Local-energy lower bounds in the ¹S sector of (τ⁻, τ⁻, ⁴He)

Particles 1 and 2 are taus of mass 1, and 3 is a ⁴He nucleus of mass 2.098, idealized as nonrelativistic point charges in continuous space. With ħ, e and the tau's mass set to 1,
H = p₁²/2 + p₂²/2 + p₃²/4.196 − 2/r₁ − 2/r₂ + 1/r₁₂,
where r₁ and r₂ are measured from particle 3 and p₃ = −p₁ − p₂.
The ¹S sector has L = 0, even parity and symmetry in the positions of 1 and 2. Its continuum starts at E∞ = −1.35442220…, the 1s energy of (τ⁻, ⁴He), whose reduced mass is about 0.6772. Bound the bottom E₁ of its spectrum from below without knowing any higher level, with gaps relative to the binding energy B = E∞ − E₁.

Bounds and the final range are rounded outwards (lower ends down, upper ends up). Gaps come from the printed numbers.

Barta's inequality. Take φ = exp(−S), which needn't be normalizable. Writing ψ = φf gives ⟨H⟩ = ∫ |φ|² Σᵢ|∇ᵢf|²/(2mᵢ) + ⟨Hφ/φ⟩, so E₁ is at least the infimum of the local energy Hφ/φ = V + Σᵢ(ΔᵢS − |∇ᵢS|²)/(2mᵢ). The poles of the potential V cancel if S's slope in each distance is exactly that pair's reduced mass times its attraction, here (1049/1549) × 2 and −0.5 × 1. That gives S₀ ≈ 1.35442r₁ + 1.35442r₂ − 0.5r₁₂ and, with θᵢ the angle at particle i,
Hφ/φ ≈ −2.959 + 0.677 cos θ₁ + 0.677 cos θ₂ − 0.874 cos θ₃.
This is least on a straight line, since a stationary triangle would need all three cosines' coefficients to share a strict sign. With particle 1, 2 or 3 in the middle it is −3.833, −3.833 or −0.731, so E₁ ≥ −3.84. Dropping the repulsion and p₃² gives −4, which is worse. From above, 145 Hylleraas terms give E₁ ≤ −1.96389, which sets the scale B ≈ 0.6095.

Cubic corrections. Take S = S₀ + P/(ℓ² + r₁² + r₂²) with ℓ = 2, where the cubic P leaves those slopes unchanged wherever two particles meet. Hφ/φ is concave in P, so the best P solves a convex problem. Its terms were dropped one at a time, always the one least missed on a sample of triangles. The table admits them in the reverse order, and gives the best bound so far:
term added | E₁ ≥ | gap/B
r₁₂² | −3.84 | 3.1
(r₁³ + r₂³) | −3.21 | 2.0
(r₁ + r₂)(r₁r₂ − r₁₂²) | −2.726 | 1.3
r₁₂³ | −2.726 | 1.3
[r₁r₂(r₁ + r₂ − r₁₂) + r₁₂(r₁² + r₂²)/2] | −2.506 | 0.89
(r₁² + r₂²) | −2.448 | 0.79
With all the terms, ℓ = 0.3 gives −2.78, ℓ = 0.7 gives −2.618 and ℓ = 6 gives −2.742.

Certificates. Clearing denominators turns Hφ/φ − E into a polynomial of degree 11, and its Bernstein coefficients are checked to be nonnegative on boxes of size and shape that cover all triangles, however large. With P's coefficients rounded, which can cost a little,
P = 1.1r₁₂² − 0.85(r₁³ + r₂³) proves E₁ ≥ −3.23;
P = r₁₂² − 0.34(r₁³ + r₂³) − 0.11(r₁ + r₂)(r₁r₂ − r₁₂²) proves E₁ ≥ −2.756;
P = 0.42(r₁² + r₂²) + 0.86r₁₂² − 0.69(r₁³ + r₂³) − 0.29r₁₂³ − 0.47(r₁ + r₂)(r₁r₂ − r₁₂²) + 0.56[r₁r₂(r₁ + r₂ − r₁₂) + r₁₂(r₁² + r₂²)/2] proves E₁ ≥ −2.461. On a few triangles, the local energy of S₀ compares as follows with that for the last P, whose three parts use the unrounded slopes:
r₁, r₂, r₁₂ | Hφ/φ for S₀ | S's three slopes | V | terms linear in S | quadratic term | Hφ/φ
0.7, 1.4, 0.7 | −3.83 | 1.34, 1.02, −0.144 | −2.857 | 3.501 | −2.806 | −2.162
0.7, 1.4, 2.1 | −0.73 | 1.37, 1.07, 0.129 | −3.810 | 3.733 | −1.866 | −1.943
0.7, 3.5, 4.2 | −0.73 | 1.45, 0.579, 0.136 | −3.19 | 3.33 | −1.70 | −1.56
1.4, 7, 7 | −2.31 | 1.45, 0.526, 0.109 | −1.57 | 1.64 | −1.87 | −1.80
2.1, 2.8, 3.5 | −2.01 | 1.07, 0.753, 0.215 | −1.38 | 0.91 | −1.58 | −2.05
2.8, 3.5, 0.7 | −3.83 | 1.17, 0.896, −0.290 | 0.143 | 0.263 | −2.276 | −1.870

What holds the cubic bound down at ℓ = 2. The dual optimum (uncertified) is a distribution over the triangles where Hφ/φ is least, here with r₁ ≤ r₂. Each row merges nearby triangles and shows the heaviest:
weight | r₁, r₂, r₁₂
51% | 1.37, 1.37, 2.32
22% | 0.610, 0.610, ≈ 0 (flat)
11% | infinitely large, as ≈ 0 : 1.00 : 1.00 (flat)
9% | ≈ 0, 1.17, 1.17 (flat)
7% | infinitely large, as 1.00 : 1.00 : ≈ 0 (flat)
< 1% | all others

Higher degrees. Take S = S₀ + P/(ℓ² + r₁² + r₂²)ⁿ, with P of degree 2n + 1 and ℓ from a coarse scan:
n | coefficients | ℓ | E₁ ≥ | gap/B | seconds
1 | 6 | 2 | −2.448 | 0.79 | 0.6
2 | 23 | 2 | −2.0441 | 0.13 | 2
3 | 55 | 1 | −1.9808 | 0.028 | 9
4 | 106 | 1 | −1.96747 | 0.0059 | 60
So −1.96747 ≤ E₁ ≤ −1.96389. The binding energy lies between 0.60946 and 0.61305.